Building a superpotential for the Debye-screened Cornell potential for charmonium, one function at a time

In the continuum in three dimensions, H = −0.625∇² + V(r), in GeV and GeV⁻¹, for two quarks of mass 1.6, with V(r) = −0.5e^(−0.4r)/r + 0.5(1 − e^(−0.4r)). Bound the lowest level E with ℓ = 0 by factorizing H. Errors are relative to the binding energy below V(∞) = 0.5.

Bounds are rounded outwards (lower ones down, upper ones up). Errors come from the printed numbers, unless stated otherwise.

For ℓ = 0 and any φ(r), let A = d/dr − 1/r + φ. On reduced radial functions H = 0.625A†A + L, where L = V + 0.625(φ′ + 2φ/r − φ²), so E ≥ inf L (Barta), as A†A ≥ 0. If the solution of Au = 0 has a finite norm and energy, it gives the upper bound ⟨L⟩. Maximizing inf L is a convex problem. Of 27 candidate terms, each step adds the one that does best and can be rounded and proved in interval arithmetic, with near ties going to the shorter formula. A few of the others, picked by rank, are compared with it, using unrounded and uncertified optima. The tables give each step's bounds, L at a few radii, and the time to round and prove the lower bound. Errors are measured from the middle of the node count's interval.

1. Alone, a constant leaves an error of 21%. Using 1/(10 + r) instead would make it 1.9 times as large, and using e^(−0.1r) instead would make it 2.1 times as large. With φ = 0.55, L = 0.6875/r + 0.3109375 − 0.5e^(−0.4r)/r − 0.5e^(−0.4r) ≥ 0.31, tightest at r ≈ 1.5 and ∞. Here u = r exp(−0.55r).
2. Adding r e^(−0.2r) removes 94% of the error. That gain would be 94% as large with r/(25 + r²), 12% with r/√(0.25 + r²) and under 1% with 1/r. With φ = 0.42 + 0.1007r e^(−0.2r), L = 0.525/r + 0.38975 + 0.1888125e^(−0.2r) − 0.065455r e^(−0.2r) − 0.5e^(−0.4r)/r − 0.5e^(−0.4r) − 0.00633780625r²e^(−0.4r) ≥ 0.341, tightest at r ≈ 1.1 and 4.8. Here u = r exp(−0.42r + 2.5175e^(−0.2r) + 0.5035r e^(−0.2r)).
3. Adding r/√(4 + r²) removes 80% of the error. That gain would be 96% as large with r e^(−0.25r²), 65% with e^(−2r) and under 1% with 1/r. With φ = 0.41 + 0.065r e^(−0.2r) + 0.0808r/√(4 + r²), φ′ = 0.013(5 − r)e^(−0.2r) + 0.3232/(4 + r²)^(3/2) and L ≥ 0.34251, tightest at r ≈ 0.77 and 2.8.
4. Adding e^(−2r) removes 69% of the error. That gain would be 90% as large with 1/(0.5 + r). With φ = 0.414 + 0.0753r e^(−0.2r) + 0.05487r/√(4 + r²) − 0.014e^(−2r), φ′ = 0.01506(5 − r)e^(−0.2r) + 0.21948/(4 + r²)^(3/2) + 0.028e^(−2r) and L ≥ 0.34277, tightest at r ≈ 0.61, 2.0 and 4.0.

A validated node count gives 0.34288689 < E < 0.34288690.
step | lower | error | upper | error | L(0.3) | L(1.2) | L(2.3) | L(4) | L(8) | time
1 | 0.31 | 21% | 0.3440 | 0.71% | 0.681 | 0.317 | 0.324 | 0.357 | 0.374 | 8 ms
2 | 0.341 | 1.2% | 0.3428958 | 0.0057% | 0.3769 | 0.3411 | 0.3429 | 0.3415 | 0.3483 | 30 ms
3 | 0.34251 | 0.24% | 0.3428880 | 0.00070% | 0.35232 | 0.34286 | 0.34258 | 0.34262 | 0.34517 | 70 ms
4 | 0.34277 | 0.074% | 0.3428888 | 0.0012% | 0.34307 | 0.34283 | 0.34278 | 0.34278 | 0.34691 | 0.1 s

Refitting without one term multiplies the final unrounded error by 1000 (a constant), 220 (r e^(−0.2r)), 7.8 (r/√(4 + r²)) and 3.3 (e^(−2r)). At step 3 the dual optimum (uncertified), the lowest-energy distribution that these terms can't rule out, puts probabilities 0.254 and 0.746 at r ≈ 0.825 and 2.97. Its ⟨r⟩ ≈ 2.43 and ⟨V⟩ ≈ 0.146 compare with the true 2.60 and 0.148.